A one-dimensional cluster A₃B₂ with contact forces

The real line holds three bosons A of mass 2 and two bosons B of mass 9. H = Σpᵢ²/2mᵢ + Σgᵢⱼδ(xᵢ − xⱼ) over ten pairs (ħ = 1), where g(AA) = −1, g(AB) = −1 and g(BB) = −3. Is A₃B₂ stable, and where is the bottom E of its spectrum?

Decimal bounds, including those on the margin of stability, are rounded outwards (lower ones down, upper ones up). Percentages come from the printed bounds.

A pair of reduced mass μ has the cusp exp(−κ|x|), with κ = −μg: κ(AA) = 1 × 1 = 1, κ(AB) = 1 × 18/11 = 18/11 and κ(BB) = 3 × 9/2 = 27/2. So A₂ is bound at −½ × 1 × 1 = −1/2, AB is bound at −½ × 18/11 × 1 = −9/11 and B₂ is bound at −½ × 27/2 × 3 = −81/4.

Hall–Post: the internal kinetic energy is the sum of the pairs' relative ones with weights (mᵢ + mⱼ)/24, and each weight divides that pair's energy. That gives E ≥ −3 × (1/2)/(1/6) − 6 × (9/11)/(11/24) − (81/4)/(3/4) = −5652/121 ≥ −46.7108.

Barta: E is at least the least Hψ/ψ of any positive ψ. The product ψ of the ten cusps cancels every δ, and decays in each gap at the rate a = Σκ of the pairs spanning it. With vᵢ = −∂ᵢ ln ψ/mᵢ, the six orderings up to reflection have
ordering | a | v | Hψ/ψ = −Σ½mv² | probability
AAABB | 58/11, 94/11, 108/11, 405/22 | −29/11, −18/11, −7/11, −21/22, 45/22 | −841/121 − 324/121 − 49/121 − 3969/968 − 18225/968 = −15953/484 | 0.2672
AABAB | 58/11, 94/11, 449/22, 405/22 | −29/11, −18/11, −29/22, 1, 45/22 | −841/121 − 324/121 − 7569/968 − 1 − 18225/968 = −18041/484 | 0.1285
AABBA | 58/11, 94/11, 449/22, 58/11 | −29/11, −18/11, −29/22, 37/22, 29/11 | −841/121 − 324/121 − 7569/968 − 12321/968 − 841/121 = −17969/484 | 0.4488
ABAAB | 58/11, 449/22, 449/22, 405/22 | −29/11, −37/22, 0, 1, 45/22 | −841/121 − 12321/968 − 1 − 18225/968 = −19121/484 | 0.0538
ABABA | 58/11, 449/22, 449/22, 58/11 | −29/11, −37/22, 0, 37/22, 29/11 | −841/121 − 12321/968 − 12321/968 − 841/121 = −19049/484 | 0.0940
BAAAB | 405/22, 449/22, 449/22, 405/22 | −45/22, −1, 0, 1, 45/22 | −18225/968 − 1 − 1 − 18225/968 = −19193/484 | 0.0077
The least value, in BAAAB, proves E ≥ −19193/484 ≥ −39.6550. The probabilities go as 1/Πa, halved for ABABA and BAAAB with no separate mirror image, and averaging with their unrounded values gives E ≤ −36.3894.

The v need not be a gradient. Squaring ∂ᵢ + mᵢvᵢ proves E ≥ −max Σ½mv² whenever the separation speeds of two neighbours, before and after their exchange, add up to at least −2g: 2 for AA, 2 for AB and 6 for BB. The optimum rounds to this, with v reversed and negated in mirror images.
ordering | v | Σ½mv²
AAABB | −2.89, −1.89, −0.89, −0.87, 2.13 | 36.5384
AABAB | −2.76, −1.76, −1.21, 0.77, 2.03 | 36.4406
AABBA | −2.66, −1.66, −1.29, 1.71, 2.45 | 36.4806
ABAAB | −2.61, −1.57, −0.12, 0.88, 1.99 | 36.5134
ABABA | −2.52, −1.63, 0, 1.63, 2.52 | 36.6129
BAAAB | −1.96, −1, 0, 1, 1.96 | 36.5744
In AABBA, for instance, AA has 2 × 1 = 2, AB has 0.37 + 1.63 = 2 with ABABA, BB has 2 × 3 = 6 and BA has 0.74 + 1.26 = 2 with AABAB. Hence E ≥ −36.6129.

For an upper bound, let the rate in a gap depend freely on the two groups that it separates: a = 5.3 for A–A₂B₂, 18.6 for B–A₃B, 8.8 for A₂–AB₂, 20.3 for AB–A₂B and 10.6 for B₂–A₃.
ordering | probability, rounded to sum to 1 | v | Σ½mv² | contacts Σga
AAABB | 0.2494 | −2.65, −1.75, −0.9, −8/9, 31/15 | 33.67 | −5.3 − 8.8 − 10.6 − 55.8 = −80.5
AABAB | 0.1302 | −2.65, −1.75, −23/18, 0.85, 31/15 | 37.37 | −5.3 − 8.8 − 20.3 − 18.6 = −53
AABBA | 0.4569 | −2.65, −1.75, −23/18, 5/3, 2.65 | 36.95 | −5.3 − 8.8 − 60.9 − 5.3 = −80.3
ABAAB | 0.0565 | −2.65, −5/3, 0, 0.85, 31/15 | 39.47 | −5.3 − 20.3 − 20.3 − 18.6 = −64.5
ABABA | 0.0990 | −2.65, −5/3, 0, 5/3, 2.65 | 39.05 | −5.3 − 20.3 − 20.3 − 5.3 = −51.2
BAAAB | 0.0080 | −31/15, −0.85, 0, 0.85, 31/15 | 39.89 | −18.6 − 20.3 − 20.3 − 18.6 = −77.8
The unrounded entries give E ≤ −36.4386, and sums of 3, 8 and 24 such functions, with identical particles told apart and then symmetrized, give −36.4526, −36.4643 and −36.4703 (2.4 s).

Against E ≤ −36.4703, relative gaps are 28% for Hall–Post, 8.7% for Barta and 0.095% for the unrounded v, whose bound is −36.5050 (10 ms). Uncertified, the optimum's multipliers (and the trial state) give probability 0.477 (0.469) to AABBA, 0.223 (0.236) to AAABB and 0.127 (0.128) to AABAB, the trial state's three likeliest orderings, while ⟨δ⟩ is 2.72 (2.70) for AA, 3.83 (3.84) for AB and 13.94 (13.94) for BB.

The same bound on the fragments gives thresholds of at least −28.7089 for A + A₂B₂, at least −23.9507 for A₂ + AB₂, −89/4 for B₂ + A₃, at least −6.6149 for B + A₃B and at least −3.6754 for AB + A₂B. So A₃B₂ is stable, by at least 7.7614, or about 21% of |E|.